Quantum Max Cut on a bipartite graph with 7 vertices and 8 edges

On 7 qubits, hᵢⱼ = (1 − SWAPᵢⱼ)/2 projects on a singlet. Bound the top eigenvalue λ of Σ hᵢⱼ over the 8 edges 1–2, 2–3, 2–5, 3–4, 3–6, 4–5, 5–6, 6–7.

Bounds are rounded outwards (lower ones down, upper ones up). Percentages come from the printed bounds, and the share of λ that the matching achieves is rounded down.

Any state's score bounds λ from below. A maximum cut, {1,3,5,7} | {2,4,6}, takes every edge, and scores 8/2 as a product state. Singlets on the matching 2–5, 3–4, 6–7 leave 1/4 on the other edges, and score 3 + 5/4 = 4.25.

From above, a star of d edges has Σh ≤ (d+1)/2, so the positive parts of 2⟨h⟩ − 1 form a fractional matching. Its dual, yᵢ + yⱼ ≥ 1 with y = 1 on {2,4,6} (0 elsewhere), gives λ ≤ (8 + 3)/2 = 5.5.

Squares of Hermitian operators are nonnegative, and expand by h² = h and {hᵢⱼ, hᵢₖ} = (hᵢⱼ + hᵢₖ − hⱼₖ)/2. Images are under the 4 symmetries generated by (3 5) and (1 7)(2 6).
  (9 − 5h₁₂ − 4(h₂₃ + h₂₅))² = 81 − 45h₁₂ − 38(h₂₃ + h₂₅) − 10(h₁₃ + h₁₅) − 8h₃₅, weight 6, 2 images
  (2 − (h₂₃ + h₃₄ + h₃₆))² = 4 − 2(h₂₃ + h₃₄ + h₃₆) − 0.5(h₂₄ + h₂₆ + h₄₆), weight 21, 2 images
  (3 − 2(h₃₄ + h₄₅))² = 9 − 6(h₃₄ + h₄₅) − 2h₃₅, weight 38
The weighted sum is ≥ 0, with constant 2×6×81 + 2×21×4 + 38×9 = 1482. Dropping non-edges, each coefficient of −h should reach 270:
  1–2, 6–7: 6×45 = 270
  2–3, 2–5, 3–6, 5–6: 6×38 + 21×2 = 270
  3–4, 4–5: 21×2 + 38×6 = 270
So λ ≤ 1482/270 < 5.4889.

Diagonalization certifies 5.29844 ≤ λ ≤ 5.29845. Measured from the lower end, the stars are 3.8% off and these squares 3.6%. At level k of a hierarchy, a semidefinite program finds the best sum of squares of degree-k polynomials in Paulis or swaps:
  Pauli level 1 (10 moments): λ ≤ 8.0001, 51% off
  swap level 1 (47 moments): λ ≤ 5.3271, 0.54% off
  Pauli level 2 (47 moments): λ ≤ 5.3002, 0.033% off
  swap level 2 (81 moments, 0.4 s): λ ≤ 5.29845, <0.001% off

Uncertified ⟨h⟩ at swap level 1 (in brackets, the top eigenstate), for one edge of each symmetry class: 0.77 (0.76) on 1–2, 0.59 (0.58) on 2–3, 0.72 (0.72) on 3–4.

Total spin 7/2 scores 0. For each lower total spin S, the top eigenvalue, and its bound from swap level 1 with ⟨hS²⟩ = S(S+1)⟨h⟩ imposed:
  S = 5/2, irrep [6,1], dimension 7 − 1 = 6: x/2 ≈ 2.707, where x² − 8x + 14 = 0; bound 2.708
  S = 3/2, irrep [5,2], dimension 21 − 7 = 14: 4.445; bound 4.481
  S = 1/2, irrep [4,3], dimension 35 − 21 = 14: x/2 ≈ 5.298, where x⁴ − 28x³ + 281x² − 1192x + 1786 = 0; bound 5.327
Only S = 1/2 has a bound reaching λ.

By the printed squares alone, the matching achieves 4.25/5.4889 ≥ 77.4% of λ.